Weighted clusters for a compass-type model on a six-coordinated tetragonal net, K = (−1, −1)

Spins 1/2 with Pauli matrices σ = (X, Y, Z) sit on an infinite six-coordinated tetragonal net. Its 3D cell has four sites (A1 to A4), and A2(0,−1,−1) is A2 shifted by (0,−1,−1) cells. Each cell's twelve bonds form two symmetry classes:
class 1, K₁ = −1: x-bonds A1–A2, A1–A2(0,−1,−1), A1–A3, A1–A3(−1,0,0), A2–A4, A2–A4(−1,0,1), A3–A4, A3–A4(0,−1,0) (making a connected net)
class 2, K₂ = −1: y-bonds A1–A1(0,0,1), A2–A2(0,0,1), A3–A3(0,0,1), A4–A4(0,0,1) (making chains)
H = Σ K σᵞᵢσᵞⱼ counts each bond once. Here γ is the bond's own axis. Bound the ground-state energy per site, e.

Bounds are rounded outwards (lower ones down, upper ones up), and a tiny safety margin can shift even round values. Gaps and percentages come from the printed numbers.

Let k₁, k₂ be the means of ⟨σᵞσᵞ⟩ over each class. Then e = −2k₁ − k₂. A site's half of its bonds splits by axis into anticommuting sums, with norms (2, 1) at A1. Their squares add, so e ≥ −√(2² + 1²) ≥ −2.2361.

Any state bounds e from above. These repeat a unit along the given cell vectors, perhaps with commuting or disjoint gates on top, so that interval arithmetic can evaluate them on the infinite lattice.
optimized unit | repeated by | e ≤
four unentangled spins | (1,0,0) (0,1,0) (0,0,1) | −2 + 10⁻⁶
four spins with 12 commuting gates exp(−iθSᶻSᶻ), one a bond, in local axes | (1,0,0) (0,1,0) (0,0,1) | −2.0620
one 16-site cluster | (1,0,0) (0,1,2) (0,1,−2) | −2.0472
one 16-site cluster joined by four 4-site gates | (1,0,0) (0,1,2) (0,1,−2) | −2.0472

For Anderson's cluster bound, spread one cell's total couplings, −8 for k₁ and −4 for k₂, over the matching terms in a cluster, to make an operator W. Averaged over its symmetry copies, ⟨W⟩ = 4e in the ground state, so e ≥ λ/4 for its lowest eigenvalue λ. The weights can be tuned, and other terms added with weights that cancel over equivalent places, since neither changes that average. These are six of 48 clusters tried with tuned weights, each the best trade-off of bound and simplicity in its size range, except V, picked as a weaker contrast:
I, a class-2 bond with three of its ten neighbours: A1, A1(0,0,1), A2(0,−1,0), A2(0,−1,−1), A3
II, A1 with five of its six neighbours and one further site: A1, A1(0,0,−1), A1(0,0,1), A2(0,−1,−1), A3, A2, A2(0,−1,0)
III, a class-1 bond with six of its ten neighbours: A1, A2, A1(0,0,1), A2(0,0,−1), A1(0,0,−1), A2(0,0,1), A3, A4
IV, a pentagon with six of its 18 neighbours: A1, A2, A2(0,0,−1), A4(−1,0,0), A3(−1,0,0), A1(0,0,−1), A4(−1,0,1), A3(−1,0,1), A3(−1,0,−1), A1(0,0,1), A4(−1,0,−1)
V, A1 with its six neighbours and four further sites: A1, A1(0,0,1), A1(0,0,−1), A2, A3, A3(−1,0,0), A2(0,−1,−1), A2(0,−1,0), A2(0,0,−1), A3(0,0,−1), A3(−1,0,1)
VI, a pentagon with eight of its 18 neighbours: A1, A2, A2(0,0,−1), A4(−1,0,0), A3(−1,0,0), A1(0,0,−1), A4(−1,0,1), A3(−1,0,1), A3(−1,0,−1), A1(0,0,1), A4(−1,0,−1), A2(0,0,1), A2(0,0,−2)

The table has certified lower bounds on e, with the number of free weights in brackets. The gap is from a row's best bound to the best trial state's energy, relative to that energy's magnitude, 2.0620.
cluster | sites | bonds by class | equal weights | tuned weights | added pair terms | added four-site terms | gap | seconds
I | 5 | 3+2 | −2.1647 | −2.1548 (3) | −2.1548 (15) | −2.1548 (27) | 4.5% | 0.1
II | 7 | 4+3 | −2.1265 | −2.1076 (5) | −2.0800 (33) | not run | 0.87% | 0.6
III | 8 | 6+4 | −2.1455 | −2.0828 (4) | −2.0828 (21) | not run | 1.0% | 0.3
IV | 11 | 10+7 | −2.1004 | −2.0744 (7) | −2.0721 (60) | not run | 0.49% | 18
V | 11 | 8+6 | −2.1288 | −2.0933 (2) | −2.0751 (15) | not run | 0.64% | 2
VI | 13 | 12+9 | −2.0918 | −2.0699 (9) | not run | not run | 0.38% | 15
On VI, tuned weights close 73% of the gap from −2.0918.

Number the sites of IV from 1 to 11. Each row's terms share its weight evenly.
for | terms | equal weight | mean in a ground state of that W | tuned weight
k₁ | 1–2, 3–4 | −1.6 | 0.936 | −0.3
k₁ | 1–5, 4–5 | −1.6 | 0.920 | −6.6
k₁ | 2–7, 3–6 | −1.6 | 0.964 | −0.1
k₁ | 6–9, 7–8 | −1.6 | 0.963 | −0.5
k₁ | 8–10, 9–11 | −1.6 | 0.952 | −0.5
k₂ | 1–6, 4–7 | −8/7 | 0.190 | −1
k₂ | 1–10, 4–11 | −8/7 | 0.248 | −1
k₂ | 2–3 | −4/7 | 0.186 | −0.1
k₂ | 5–8, 5–9 | −8/7 | 0.191 | −1.9
Equal weights let k₁ be 0.920 on 1–5 but 0.964 on the equivalent 2–7. Tuning gives these two terms the weights −3.3 and −0.050, and both means become 0.954 in a mixture of the tuned W's lowest states. With these rounded weights, interval Cholesky factorization proves W ≥ −8.2998, so e ≥ −2.0750. The table's −2.0744 comes from a separate certificate, with the weights tuned to seven decimals.

That optimum still tells apart operators that the lattice makes equivalent. Added terms equalize the set below, the best of up to four tried, using three of the 53 further free weights.
added terms | mean beforehand | weight
X₄X₇, X₁X₆ | 0.965 | −0.3
X₁X₁₀, X₄X₁₁ | 0.966 | −0.2
X₂X₃ | 1.000 | 1
X₅X₈, X₅X₉ | 0.963 | −0.5
The nine earlier weights are now −2.2, −5.3, −0.3, −0.1, −0.1, −1.1, −1, −0.4, −1.5. With this rounding, W ≥ −8.2894, so e ≥ −2.0724, a gain of 0.0026. The table's −2.0721 comes from a separate certificate, with all 60 free weights tuned to seven decimals.

The best lower bound is the table's entry for VI with tuned weights, whose certificate isn't printed. So −2.0699 ≤ e ≤ −2.0620, which is 0.0620 to 0.0699 below the unentangled state's −2. Diagonalizing 16 sites with periods (1,1,−1) (1,0,1) (0,1,2) gives an uncertified −2.0648.
uncertified mean | optimum of cluster VI | best trial state | difference × coefficient in e
k₁ | 0.9597 | 0.9695 | −0.0196
k₂ | 0.1504 | 0.1231 | 0.0273
The last column adds up to 0.0077, which differs from cluster VI's gap of 0.0079 owing to rounding.

Retuning cluster IV, without added terms, at other values of K₂ gives these bounds, beside its uncertified means:
K₂ | e ≥ | k₁ | k₂
−1.75 | −2.2880 | 0.76 | 0.44
−1.5 | −2.1931 | 0.85 | 0.32
−1.25 | −2.1241 | 0.92 | 0.23
−0.75 | −2.0396 | 0.98 | 0.11
−0.5 | −2.0168 | 0.99 | 0.07
0 | −2.0001 | 1.00 | 0.00
Used as a trial state at another K₂, the original ground state has energy e + (k₂)(K₂ + 1), which can't be below that row's bound. Since e ≤ −2.0620, K₂ = −0.5 gives k₂ ≥ (−2.0168 + 2.0620)/0.5 ≥ 0.090 and K₂ = −1.25 gives k₂ ≤ (−2.1241 + 2.0620)/(−0.25) ≤ 0.249.